Ground-state bootstrap of a triangle of quartic oscillators

On the whole of ℝ³, with ħ = 1, H = ½(p_x² + p_y² + p_z²) + V and
  V = 0.1(x⁴ + y⁴ + z⁴) + 0.1[(x − y)⁴ + (x − z)⁴ + (y − z)⁴].
Bound the ground energy E₀ on both sides.

Bounds, including derived ones, are rounded outwards (lower ones down, upper ones up). Widths, growth factors and percentages come from the printed numbers, and keep two significant digits.

Expanded, V = 0.3x⁴ − 0.4x³y − 0.4x³z + 0.6x²y² + 0.6x²z² − 0.4xy³ − 0.4xz³ + 0.3y⁴ − 0.4y³z + 0.6y²z² − 0.4yz³ + 0.3z⁴. The ground state is invariant under (x, y, z) → (−x, −y, −z), (y, z) → (z, y) and (x, y) → (y, x). The partial derivatives of V are
  V_x = 1.2x³ − 1.2x²y − 1.2x²z + 1.2xy² + 1.2xz² − 0.4y³ − 0.4z³
  V_y = −0.4x³ + 1.2x²y − 1.2xy² + 1.2y³ − 1.2y²z + 1.2yz² − 0.4z³
  V_z = −0.4x³ + 1.2x²z − 1.2xz² − 0.4y³ + 1.2y²z − 1.2yz² + 1.2z³
Stationarity, ⟨[H, O]⟩ = 0, gives
  O = xp_x: ⟨p_x²⟩ = 1.2⟨x⁴⟩ − 1.2⟨x³y⟩ − 1.2⟨x³z⟩ + 1.2⟨x²y²⟩ + 1.2⟨x²z²⟩ − 0.4⟨xy³⟩ − 0.4⟨xz³⟩
So E₀ = ⟨ε⟩, with ε = 0.9x⁴ − 1.2x³y − 1.2x³z + 1.8x²y² + 1.8x²z² − 1.2xy³ − 1.2xz³ + 0.9y⁴ − 1.2y³z + 1.8y²z² − 1.2yz³ + 0.9z⁴.

Every state has ⟨O†O⟩ ≥ 0, and the ground state also has ⟨O†[H, O]⟩ ≥ 0, as O cannot lower its energy. For O = ∂_x + W, with a polynomial W, these are ⟨P⟩ ≥ 0 and ⟨N⟩ ≥ 0, where
  P = xV_x + W² − W_x, N = ½V_xx − 2WV_x + 0.5|∇W|², and likewise in the other variables.

From below:
  O = ∂_x + 1.1x − 0.2y − 0.2z: P₁ = 1.2x⁴ − 1.2x³y − 1.2x³z + 1.2x²y² + 1.2x²z² − 0.4xy³ − 0.4xz³ + 1.21x² − 0.44xy − 0.44xz + 0.04y² + 0.08yz + 0.04z² − 1.1
  O = ∂_y − 0.2x + 1.1y − 0.2z: P₂ = −0.4x³y + 1.2x²y² − 1.2xy³ + 1.2y⁴ − 1.2y³z + 1.2y²z² − 0.4yz³ + 0.04x² − 0.44xy + 0.08xz + 1.21y² − 0.44yz + 0.04z² − 1.1
  O = ∂_z − 0.2x − 0.2y + 1.1z: P₃ = −0.4x³z + 1.2x²z² − 1.2xz³ − 0.4y³z + 1.2y²z² − 1.2yz³ + 1.2z⁴ + 0.04x² + 0.08xy − 0.44xz + 0.04y² − 0.44yz + 1.21z² − 1.1
  ε − 0.5P₁ − 0.5P₂ − 0.5P₃ = 0.3x⁴ − 0.4x³y − 0.4x³z + 0.6x²y² + 0.6x²z² − 0.4xy³ − 0.4xz³ + 0.3y⁴ − 0.4y³z + 0.6y²z² − 0.4yz³ + 0.3z⁴ − 0.645x² + 0.4xy + 0.4xz − 0.645y² + 0.4yz − 0.645z² + 1.65
This equals 1.13 + vᵀGv, where the positive pivots of G's Gaussian elimination show that it is a sum of squares:
  v = (z², yz, y², xz, xy, x², 1), G = [0.3, −0.2, 0.184, −0.2, −0.0611, 0.184, −0.3225; −0.2, 0.232, −0.2, 0.0611, 0.0611, −0.0611, 0.2; 0.184, −0.2, 0.3, −0.0611, −0.2, 0.184, −0.3225; −0.2, 0.0611, −0.0611, 0.232, 0.0611, −0.2, 0.2; −0.0611, 0.0611, −0.2, 0.0611, 0.232, −0.2, 0.2; 0.184, −0.0611, 0.184, −0.2, −0.2, 0.3, −0.3225; −0.3225, 0.2, −0.3225, 0.2, 0.2, −0.3225, 0.52], pivots ≈ 0.30, 0.099, 0.13, 0.046, 0.0087, 0.0046, 0.010
Hence E₀ ≥ 1.13.

From above:
  O = ∂_x + 1.8x − 0.1y − 0.1z: N₄ = −4.32x⁴ + 4.56x³y + 4.56x³z − 4.56x²y² − 0.48x²yz − 4.56x²z² + 1.68xy³ + 0.24xy²z + 0.24xyz² + 1.68xz³ − 0.08y⁴ − 0.08y³z − 0.08yz³ − 0.08z⁴ + 1.8x² − 1.2xy − 1.2xz + 0.6y² + 0.6z² + 1.63
  O = ∂_y − 0.1x + 1.8y − 0.1z: N₅ = −0.08x⁴ + 1.68x³y − 0.08x³z − 4.56x²y² + 0.24x²yz + 4.56xy³ − 0.48xy²z + 0.24xyz² − 0.08xz³ − 4.32y⁴ + 4.56y³z − 4.56y²z² + 1.68yz³ − 0.08z⁴ + 0.6x² − 1.2xy + 1.8y² − 1.2yz + 0.6z² + 1.63
  O = ∂_z − 0.1x − 0.1y + 1.8z: N₆ = −0.08x⁴ − 0.08x³y + 1.68x³z + 0.24x²yz − 4.56x²z² − 0.08xy³ + 0.24xy²z − 0.48xyz² + 4.56xz³ − 0.08y⁴ + 1.68y³z − 4.56y²z² + 4.56yz³ − 4.32z⁴ + 0.6x² − 1.2xz + 0.6y² − 1.2yz + 1.8z² + 1.63
  −ε − 0.3N₄ − 0.3N₅ − 0.3N₆ = 0.444x⁴ − 0.648x³y − 0.648x³z + 0.936x²y² + 0.936x²z² − 0.648xy³ − 0.648xz³ + 0.444y⁴ − 0.648y³z + 0.936y²z² − 0.648yz³ + 0.444z⁴ − 0.9x² + 0.72xy + 0.72xz − 0.9y² + 0.72yz − 0.9z² − 1.467
This equals −2.05 + vᵀGv:
  v = (z², yz, y², xz, xy, x², 1), G = [0.444, −0.324, 0.315, −0.324, −0.226, 0.315, −0.45; −0.324, 0.306, −0.324, 0.226, 0.226, −0.226, 0.36; 0.315, −0.324, 0.444, −0.226, −0.324, 0.315, −0.45; −0.324, 0.226, −0.226, 0.306, 0.226, −0.324, 0.36; −0.226, 0.226, −0.324, 0.226, 0.306, −0.324, 0.36; 0.315, −0.226, 0.315, −0.324, −0.324, 0.444, −0.45; −0.45, 0.36, −0.45, 0.36, 0.36, −0.45, 0.583], pivots ≈ 0.44, 0.070, 0.093, 0.067, 0.011, 0.013, 0.015
Hence E₀ ≤ 2.05.

Give weight 1 to x, y and z and weight 2 to each momentum. Both conditions, for all O up to a total weight, and stationarity, for products of two such O, form a semidefinite program in the moments. Its least and greatest ⟨H⟩ bound E₀, and its duals are checked exactly. The width between the bounds is relative to the zero-point energy, E₀ − min V ≈ 1.48.

constraints | free moments | lower | upper | width | seconds
⟨V⟩ with position moments only | 6 | 0 | none | — | 0.04
weight 2, without ⟨O†[H, O]⟩ ≥ 0 | 6 | 1.18 | none | — | 0.04
weight 2 (13 operators) | 6 | 1.18 | 1.91 | 0.49 | 0.07
weight 3 (32 operators) | 15 | 1.4827 | 1.518 | 0.024 | 0.1
weight 4 (71 operators) | 29 | 1.484970 | 1.48539 | 2.8×10⁻⁴ | 0.6
weight 5 (140 operators) | 54 | 1.48498148 | 1.48498191 | 2.9×10⁻⁷ | 3

Trial states give E₀ ≤ 1.62 (Hartree product) and E₀ ≤ 1.48498151 (24 oscillator states a variable). The bootstrap's upper bound passes the first at weight 3.

With constraints left out at weight 4, each bound's distance from the opposite end of the best interval, [1.48498148, 1.48498151], grows by the factor in brackets:

restriction | lower | upper
momenta appear in no product | 1.4775 (×650) | 1.87 (×940)
no product of two momenta | 1.484890 (×8.0) | 1.48541 (×1.0)
no O above weight 2 mixes variables | 1.424 (×5300) | 1.61 (×310)
⟨O†O⟩ only without momenta | 1.21 (×24000) | 1.523 (×93)
⟨O†O⟩ only to weight 3 | 1.4831 (×160) | 1.4930 (×20)

The same constraints bound other means. The further columns are uncertified.

mean of | certified at weight 4 | a loose optimum at weight 2, without ⟨O†[H, O]⟩ ≥ 0 | Hartree product state
x² | [0.44447, 0.44494] | 0.5394 | 0.35
xy | [0.13140, 0.13184] | 0.15 | 0 within 10⁻⁴
x⁴ | [0.55687, 0.55753] | 0.4177 | 0.35
p_x² | [0.65998, 0.66018] | 0.53 | 0.72

The loose optimum has ⟨x⁴⟩/⟨x²⟩² = 1.44, while the true ratio is in [2.812, 2.823]. The covariance of x and y is in [0.13140, 0.13184], so they are correlated. A Gaussian with variances 0.35, 0.35 and 0.35 gives E₀ ≤ 1.623, above the best upper bound by 9.3% of the zero-point energy.